Uncertainty principles compared for a quadratic-plus-cubic potential in three dimensions

(a) A particle in three dimensions has H = −∇² + V with V = 2r³ + r²/4 (ħ²/2m = 1). E₀ is its lowest energy with angular momentum ℓ = 1. Find which inequalities for the kinetic energy T bound E₀, and how well.
(b) As in (a), with V = 2r³ + 2r².
(c) As in (a), with V = 2r³ + 9r².

Bounds are rounded outwards (lower ones down, upper ones up). Gaps and percentages come from the rounded numbers as printed.

(a) Writing ψ = rYf(r), with Y a spherical harmonic, makes f a radial function in 5 dimensions, with ∇²f = f″ + 4f′/r and weight r⁴.

The radial field r^q has divergence (q + 4)r^(q − 1), so Cauchy–Schwarz gives 4T⟨r^(2q)⟩ ≥ (q + 4)²⟨r^(q − 1)⟩². The power means ⟨r^k⟩^(1/k) grow with k.

Hardy, q = −1. T ≥ (9/4)⟨1/r²⟩, so H ≥ U = 2r³ + r²/4 + 9/(4r²), and
  r²(U − 13/3) = 2r⁵ + r⁴/4 − 13r²/3 + 9/4 = (r − 9/10)²(2r³ + 77r²/20 + 531r/100 + 6637/6000) + (r − 231/200)² + 999/50000 ≥ 0
gives E₀ ≥ 13/3 > 4.33.

Coulomb, q = 0. With s = 1/⟨1/r⟩, T ≥ 4/s², while ⟨r³⟩ ≥ s³ and ⟨r²⟩ ≥ s². So ⟨H⟩ ≥ F = 2s³ + s²/4 + 4/s², and
  s²(F − 49/8) = 2s⁵ + s⁴/4 − 49s²/8 + 4 = s(s − 21/20)²(2s² + 89s/20 + 357/50) + (31703/8000)(s − 1)² + 539s/10000 + 297/8000 ≥ 0
gives E₀ ≥ 49/8 > 6.12.

Heisenberg, q = 1. With s = √⟨r²⟩, T ≥ 25/(4s²), while ⟨r³⟩ ≥ s³ and ⟨r²⟩ = s². So ⟨H⟩ ≥ F = 2s³ + s²/4 + 25/(4s²), and
  s²(F − 8) = 2s⁵ + s⁴/4 − 8s² + 25/4 = s(s − 7/6)²(2s² + 59s/12 + 35/4) + (2473/432)(s − 5145/4946)² + 26375/474816 ≥ 0
gives E₀ ≥ 8.

Upper bound. The mean energy of any trial state is at least E₀. The state f = e^(−a²r²/2) has ⟨rⁿ⁺²⟩/⟨rⁿ⟩ = (n + 5)/(2a²) and ⟨r⟩ = 8/(3√π·a), and kinetic energy 5a²/2. So ⟨H⟩ = 5a²/2 + 16/(√π·a³) + 5/(8a²), which has a minimum near a = 1.42, and a = 7/5 gives E₀ ≤ 49/10 + 2000/(343√π) + 125/392 < 8.51.

So 8.00 ≤ E₀ ≤ 8.51, a gap of 6.0% of the height above the bottom of the well. Numerically (uncertified) E₀ ≈ 8.486. On the same scale the lower bounds 4.33, 6.12 and 8.00 miss it by 49%, 28% and 5.7%, and the upper by 0.28%.

(b) Hardy, q = −1. T ≥ (9/4)⟨1/r²⟩, so H ≥ U = 2r³ + 2r² + 9/(4r²), and
  r²(U − 17/3) = 2r⁵ + 2r⁴ − 17r²/3 + 9/4 = (r − 5/6)²(2r³ + 16r²/3 + 15r/2 + 169/54) + 5r/648 + 149/1944 ≥ 0
gives E₀ ≥ 17/3 > 5.666.

Coulomb, q = 0. With s = 1/⟨1/r⟩, T ≥ 4/s², while ⟨r³⟩ ≥ s³ and ⟨r²⟩ ≥ s². So ⟨H⟩ ≥ F = 2s³ + 2s² + 4/s², and
  s²(F − 63/8) = 2s⁵ + 2s⁴ − 63s²/8 + 4 = (s − 19/20)²(2s³ + 29s²/5 + 1843s/200 + 4399/1000) + 133s/3200 + 11961/400000 ≥ 0
gives E₀ ≥ 63/8 = 7.875.

Heisenberg, q = 1. With s = √⟨r²⟩, T ≥ 25/(4s²), while ⟨r³⟩ ≥ s³ and ⟨r²⟩ = s². So ⟨H⟩ ≥ F = 2s³ + 2s² + 25/(4s²), and
  s²(F − 61/6) = 2s⁵ + 2s⁴ − 61s²/6 + 25/4 = (s − 21/20)²(2s³ + 31s²/5 + 100000s/9261 + 2500/441) + 31543s³/1852200 + 1363s²/294000 ≥ 0
gives E₀ ≥ 61/6 > 10.166.

Upper bound. The state f = e^(−a²r²/2) has ⟨rⁿ⁺²⟩/⟨rⁿ⟩ = (n + 5)/(2a²) and ⟨r⟩ = 8/(3√π·a), and kinetic energy 5a²/2. So ⟨H⟩ = 5a²/2 + 16/(√π·a³) + 5/a², which has a minimum near a = 1.53, and a = 38/25 gives E₀ ≤ 722/125 + 31250/(6859√π) + 3125/1444 < 10.511.

So 10.166 ≤ E₀ ≤ 10.511, a gap of 3.3% of the height above the bottom of the well. Numerically (uncertified) E₀ ≈ 10.4985. On the same scale the lower bounds 5.666, 7.875 and 10.166 miss it by 46%, 25% and 3.2%, and the upper by 0.12%.

(c) Hardy, q = −1. T ≥ (9/4)⟨1/r²⟩, so H ≥ U = 2r³ + 9r² + 9/(4r²), and
  r²(U − 256/27) = 2r⁵ + 9r⁴ − 256r²/27 + 9/4 = (r − 2/3)²(2r³ + 35r²/3 + 44r/3 + 44/9) + 25/324 ≥ 0
gives E₀ ≥ 256/27 > 9.4814.

Coulomb, q = 0. With s = 1/⟨1/r⟩, T ≥ 4/s², while ⟨r³⟩ ≥ s³ and ⟨r²⟩ ≥ s². So ⟨H⟩ ≥ F = 2s³ + 9s² + 4/s², and
  s²(F − 103/8) = 2s⁵ + 9s⁴ − 103s²/8 + 4 = (s − 3/4)²(2s³ + 12s² + 135s/8 + 359/128) + (369/128)(s − 11/12)² ≥ 0
gives E₀ ≥ 103/8 = 12.875.

Heisenberg, q = 1. With s = √⟨r²⟩, T ≥ 25/(4s²), while ⟨r³⟩ ≥ s³ and ⟨r²⟩ = s². So ⟨H⟩ ≥ F = 2s³ + 9s² + 25/(4s²), and
  s²(F − 65/4) = 2s⁵ + 9s⁴ − 65s²/4 + 25/4 = (s − 5/6)²(2s³ + 37s²/3 + 115s/6 + 2015/816) + (34225/7344)(s − 73/74)² ≥ 0
gives E₀ ≥ 65/4 = 16.25.

Upper bound. The state f = e^(−a²r²/2) has ⟨rⁿ⁺²⟩/⟨rⁿ⟩ = (n + 5)/(2a²) and ⟨r⟩ = 8/(3√π·a), and kinetic energy 5a²/2. So ⟨H⟩ = 5a²/2 + 16/(√π·a³) + 45/(2a²), which has a minimum near a = 1.86, and a = 28/15 gives E₀ ≤ 392/45 + 3375/(1372√π) + 10125/1568 < 16.5563.

So 16.2500 ≤ E₀ ≤ 16.5563, a gap of 1.9% of the height above the bottom of the well. Numerically (uncertified) E₀ ≈ 16.55318. On the same scale the lower bounds 9.4814, 12.8750 and 16.2500 miss it by 43%, 22% and 1.8%, and the upper by 0.019%.